Sums of squares for a spin-½ chain with XZX, ZZ and Z terms

Each site n ∈ ℤ has a spin ½, with Pauli matrices Xₙ, Yₙ, Zₙ, and

H = Σₙ [XₙZₙ₊₁Xₙ₊₂ − ZₙZₙ₊₁ − 2 Zₙ].

Bound the ground-state energy per site, e, by writing H as a constant plus squares.

Bounds are rounded outwards (lower ones down, upper ones up), but values after ≈ are rounded to the nearest. Gaps come from the printed numbers.

Term by term, e ≥ −4. Anticommuting terms do better: (X₁Z₂X₃ − 2Z₁)² = 5, which leaves −Z₁Z₂, so e ≥ −√5 − 1 ≥ −3.237.

A square A†A has a nonnegative mean, and a Pauli string's lies in [−1, 1]. Write ≃ for equality once summed over translates.
A = 11 − 8Z₁ − 3Z₁Z₂ + 3X₁Z₂X₃ has A†A = 203 − 176Z₁ + 48Z₂ − 66Z₁Z₂ + 66X₁Z₂X₃ ≃ 203 − 128Z₁ − 66Z₁Z₂ + 66X₁Z₂X₃.
The summand of H is then ≃ (1/66) A†A − 203/66 − (2/33) Z₁, so e ≥ −203/66 − 2/33 = −69/22 ≈ −3.1364.

A better choice:
B = 5 − 6Z₂Z₃ − 8iX₁Y₃ + 7Y₁Y₃ has B†B = 174 − 112Z₁ − 60Z₂Z₃ + 70Y₁Y₃ + 96X₁Z₂X₃ ≃ 174 − 112Z₁ − 60Z₁Z₂ + 70Y₁Y₃ + 96X₁Z₂X₃.
C = 11 − 8Z₃ − 3Z₂Z₃ − 2Y₁Y₃ + 2X₃Z₄X₅ has C†C = 202 + 48Z₂ − 176Z₃ − 66Z₂Z₃ − 44Y₁Y₃ + 44X₃Z₄X₅ ≃ 202 − 128Z₁ − 66Z₁Z₂ − 44Y₁Y₃ + 44X₁Z₂X₃.
The summand of H is then ≃ 0.00602 B†B + 0.00958 C†C − 2.98264 − 0.09952 Z₁ − 0.00652 Z₁Z₂ + 0.00012 Y₁Y₃ + 0.00056 X₁Z₂X₃, so e ≥ −2.98264 − 0.09952 − 0.00652 − 0.00012 − 0.00056 = −3.08936.

Matrix-product states of bond dimension χ give e ≤ −3.031 (χ = 2), −3.06311 (χ = 4) and −3.063124 (χ = 8 to 32). From its unrounded means, the best has ⟨B†B⟩ = 1.91 and ⟨C†C⟩ = 1.28. With their weights these contribute 0.0115 + 0.0123 = 0.0238 to its excess of about 0.0262 over −3.08936, and the leftover strings the rest. The best product state found has −3.000000, which puts the correlation energy at about 0.063124. Gaps to −3.063124 below are fractions of that.

A semidefinite program finds the best squares built from all strings, of limited length, in a window of sites, with leftover terms of H bounded by their size:

most factors | most sites spanned | window | strings | e ≥ | gap | time
1 | 1 | 4 | 13 | −4 | 15× | 0.01 s
1 | 1 | 12 | 37 | −4 | 15× | 0.01 s
2 | 2 | 4 | 40 | −3.125 | 98% | 0.02 s
2 | 2 | 10 | 112 | −3.0646 | 2.3% | 0.05 s
2 | 3 | 6 | 100 | −3.0711 | 13% | 0.04 s
3 | 3 | 4 | 112 | −3.125 | 98% | 0.03 s
3 | 3 | 6 | 208 | −3.0710 | 12% | 0.1 s
2 | 3 | 10 | 184 | −3.06368 | 0.88% | 0.1 s
3 | 3 | 8 | 304 | −3.0644 | 2.0% | 0.6 s
3 | 3 | 12 | 496 | −3.063219 | 0.15% | 5 s
3 | 4 | 6 | 397 | −3.0710 | 12% | 0.8 s
4 | 4 | 6 | 640 | −3.0710 | 12% | 2 s

So −3.063219 ≤ e ≤ −3.063124. The lower bound comes from the row (3, 3, 12), by a separate certificate that is not printed. The row (2, 3, 10) falls from −3.06368 to −3.0647 when the squares may not use Yₙ anywhere, −3.0645 without Xₙ, −3.06378 without YₙZₙ₊₁, −3.06377 without ZₙXₙ₊₁, −3.06377 without XₙZₙ₊₁, −3.06370 without XₙXₙ₊₁, −3.06370 without XₙYₙ₊₁ and −3.06370 without YₙXₙ₊₁. Other strings, which it uses no more than these, were not tested.

uncertified mean | best row's optimum | trial state
XₙZₙ₊₁Xₙ₊₂ | −0.128 | −0.128
ZₙZₙ₊₁ | 0.968 | 0.968
Zₙ | 0.984 | 0.984
YₙYₙ₊₂ | 0.120 | 0.120